Both bounds from the moments of r₁₂: masses 3/2 and 1 with the repulsion 1/(20r)

In the 3D continuum, two particles around a fixed centre have, in scaled units,
H = p₁²/3 + p₂²/2 − 1/r₁ − 1/r₂ + V, with V = 1/(20r₁₂).
Bound the lowest energy E.

Final and intermediate bounds are rounded outwards (lower ones down, upper ones up), with their terms rounded in the safe direction and Δ down. Gaps come from the printed bounds.

1. The bare state. Without V the ground state is φ = exp(−3r₁/2 − r₂), at −5/4, and the next level is 3/8 higher. That alone gives E ≥ −1.25. Convolving the two clouds gives u = r₁₂ the density −(20.736u − 12.96u²)e^(−2u) + (20.736u + 8.64u²)e^(−3u), so
⟨1/u⟩ = 0.744, ⟨u⟩ = 1.852, ⟨u²⟩ = 13/3, ⟨u³⟩ = 27491/2250, ⟨u⁴⟩ = 725/18, ⟨u⁵⟩ = 410329/2700.

2. Lower bounds. For any f(u), write ⟨f⟩φ as fφ plus a part orthogonal to φ. A state's overlap with the first is limited by its ⟨V⟩, and with the second by its excitation energy, through Cauchy–Schwarz. So E ≥ −5/4 + Δ whenever 0 < Δ < 3/8 and ⟨f⟩²/Δ ≥ ⟨f²/V⟩ + Var f/(3/8 − Δ).
f = 1 is Bazley's choice: ⟨1/V⟩ ≤ 37.04 allows Δ = 0.02699, so E ≥ −1.22301.
f = 1 − 0.2u: f² = 1 − 0.4u + 0.04u², ⟨f⟩ ≥ 0.6296, ⟨f²/V⟩ ≤ 12.148 and Var f ≤ 0.03614. As 0.6296²/0.03234 ≥ 12.148 + 0.03614/(3/8 − 0.03234), E ≥ −1.21766.
f = 1 − 0.4u + 0.045u²: f² = 1 − 0.8u + 0.25u² − 0.036u³ + 0.002025u⁴, ⟨f⟩ ≥ 0.4542, ⟨f²/V⟩ ≤ 5.9528 and Var f ≤ 0.03715. As 0.4542²/0.03403 ≥ 5.9528 + 0.03715/(3/8 − 0.03403), E ≥ −1.21597.

3. Upper bounds. The trial state g(u)φ lies ⟨(5/6)g′² + Vg²⟩/⟨g²⟩ above −5/4.
g = 1: E ≤ −5/4 + 0.0372 = −1.2128.
g = 1 + 0.02u: g² = 1 + 0.04u + 0.0004u² and g′² = 0.0004, so E ≤ −5/4 + (0.0003334 + 0.039238)/1.0758 ≤ −1.21321.
A quadratic term would gain less than 0.00006 (uncertified).

Result: −1.21597 ≤ E ≤ −1.21321. Relative to the trial energy's rise above step 1, 0.03679, the gaps are 26.6% (constant f), 12.1% (linear f) and 7.5% (quadratic f). A large basis gives −1.21330 (uncertified), 0.00267 above the lower bound and 0.00009 below the upper.